Certifying the spin gap of a C₁₀H₁₀ hydrocarbon with one square in the Pariser–Parr–Pople model

The molecule is C₁₀H₁₀, with the SMILES C=CC1=CC(C=C)=C1C=C. Its 10 carbons, numbered in that order, have one π orbital each, and the 10 bonds are 1–2–…–7, 8–9–10, 3–8 and 5–8. The Hamiltonian is H = −Σ tᵢⱼhᵢⱼ + U Σ nᵢ↑nᵢ↓ + Σ Vᵢⱼ(nᵢ − 1)(nⱼ − 1), where hᵢⱼ = Σσ (c†ᵢσ cⱼσ + h.c.) hops along a bond. The hopping tᵢⱼ is 2.6 eV on 1–2, 6–7 and 9–10, 2.2 eV on 2–3, 5–6 and 8–9, and 2.4 eV on the other bonds, with U = 8 eV. The geometry is idealized as flat, with bonds of 1.4 Å, regular rings, radial bonds from the rings and 120° angles in the chains; 1–2–3–8, 8–5–6–7 and 3–8–9–10 are trans. The last sum has each pair of atoms once. At r Å apart, Vᵢⱼ is the screened form U/(2√(1 + 0.6117r²)) rounded to 0.01 eV, which at the shortest distances gives 2.70 eV at 1.40 Å, 2.17 eV at 1.98 Å and 1.87 eV at 2.42 Å.

For 10 π electrons in this finite lattice model, E(S) is the lowest energy with total spin S. Which spin lies lowest, and by how much?

Bounds are rounded outwards (lower ones down, upper ones up). Gaps and percentages come from the rounded numbers.

The Hückel levels are ±5.650, ±3.406, ±3.114, ±2.149 and 0 (twice) eV, so 10 free electrons leave an open shell, with two in the two orbitals at 0 eV. Atoms 1, 3, 5, 7 and 9 form one sublattice, against five in the other, so Ovchinnikov's rule suggests S = 0. The table has the first four of the six possible spins.

S | multiplets | free electrons | E(S) ≤ (Lanczos vector)
0 | 19,404 | −28.64 | −18.453
1 | 29,700 | −28.64 | −18.138
2 | 12,375 | −24.34 | −15.193
3 | 1,925 | −18.11 | −11.371

The trial states suggest Δ = E(1) − E(0) ≈ 0.315 eV, but a positive lower bound on Δ needs a lower bound on E(1) above −18.453 eV. We minimize ⟨H⟩ over moments for which ⟨A†B⟩ is a positive semidefinite matrix, and verify the dual solution in interval arithmetic. The sector enters as ⟨A†Z⟩ = 0 for Z = Σnᵢ − 10 and the total Sᶻ − S and S⁺, which annihilate a multiplet's top state. Moments are averaged over particle–hole conjugation. Rung 0 draws A and B from 1, cᵢσ, nᵢ, nᵢ↑nᵢ↓, cᵢ↑cᵢ↓ and the spins Sᵢ, and each later rung adds a family, all together with adjoints, spin-rotated images and i ↔ j.

rung | added | moments | seconds | E(0) ≥ | E(1) ≥ | Δ ≥ | Δ ≤
0 | – | 215 and 380 | 0.1 | −28.639 | −28.639 | −10.186 | 10.501
1 | nᵢ↓cᵢ↑ on the 10 atoms | 280 and 515 | 0.2 | −20.783 | −20.019 | −1.566 | 2.645
2 | c†ᵢσ cⱼσ′ and cᵢσ cⱼσ′ on the 10 bonds | 585 and 1246 | 2.1 | −20.050 | −19.122 | −0.669 | 1.912
3 | Sᶻᵢcⱼ↑ + S⁻ᵢcⱼ↓ on the 10 bonds | 809 and 1694 | 4.6 | −19.010 | −18.655 | −0.202 | 0.872
4 | nᵢcⱼ↑ on the 10 bonds | 1161 and 2409 | 12 | −18.938 | −18.519 | −0.066 | 0.800
5 | c†ⱼ↓cᵢ↑cᵢ↓ on the 10 bonds | 1641 and 3378 | 24 | −18.866 | −18.436 | 0.017 | 0.728

Rung 5 is the first to prove Δ > 0, and the last bracket is 226% as wide as the expected gap. For the other spins, rung 1 without the condition on S⁺ gives E(S) ≥ −17.262 eV for all S ≥ 2. So the ground state is a singlet, as the sublattice count suggested, and these bounds put every other spin at least 0.017 eV higher. The differences of each rung's two lower bounds, 0.764, 0.928, 0.355, 0.419 and 0.430 eV from rung 1 on, are only estimates. At rung 3, a rotation-invariant mixture with only ⟨S²⟩ ≥ 2 has 809 moments and gives E(1) ≥ −18.986 eV, a loss of 0.331 eV. Keeping Sᶻ = 1 but dropping the condition on S⁺ gives −18.655 eV, with no loss at these digits.

Some uncertified moments at rung 5, beside the trial states', are:

moment | S = 0, optimum | S = 0, trial | S = 1, optimum | S = 1, trial
⟨Sᶻ₁⟩ | 0.000 | 0.000 | 0.130 | 0.122
⟨Sᶻ₂⟩ | 0.000 | 0.000 | −0.033 | −0.047
⟨Sᶻ₃⟩ | 0.000 | 0.000 | 0.153 | 0.174
⟨Sᶻ₄⟩ | 0.000 | 0.000 | 0.193 | 0.195
⟨Sᶻ₅⟩ | 0.000 | 0.000 | 0.153 | 0.174
⟨Sᶻ₆⟩ | 0.000 | 0.000 | −0.033 | −0.047
⟨Sᶻ₇⟩ | 0.000 | 0.000 | 0.130 | 0.122
⟨Sᶻ₈⟩ | 0.000 | 0.000 | 0.197 | 0.215
⟨h₁₂⟩ | 1.577 | 1.613 | 1.536 | 1.593
⟨h₂₃⟩ | 0.829 | 0.773 | 0.858 | 0.800
⟨h₃₄⟩ | 0.945 | 0.928 | 0.954 | 0.960
⟨h₃₈⟩ | 0.831 | 0.816 | 0.812 | 0.801
⟨h₄₅⟩ | 0.942 | 0.924 | 0.953 | 0.961
⟨h₅₆⟩ | 0.830 | 0.773 | 0.859 | 0.800
⟨h₅₈⟩ | 0.835 | 0.821 | 0.813 | 0.802
⟨h₆₇⟩ | 1.577 | 1.613 | 1.535 | 1.593
electrons per orbital at −3.114 | 1.901 | 1.897 | 1.899 | 1.899
electrons per orbital at −2.149 | 1.868 | 1.855 | 1.819 | 1.857
electrons per orbital at 0.000 | 1.000 | 1.000 | 1.000 | 1.000
electrons per orbital at 2.149 | 0.132 | 0.146 | 0.181 | 0.143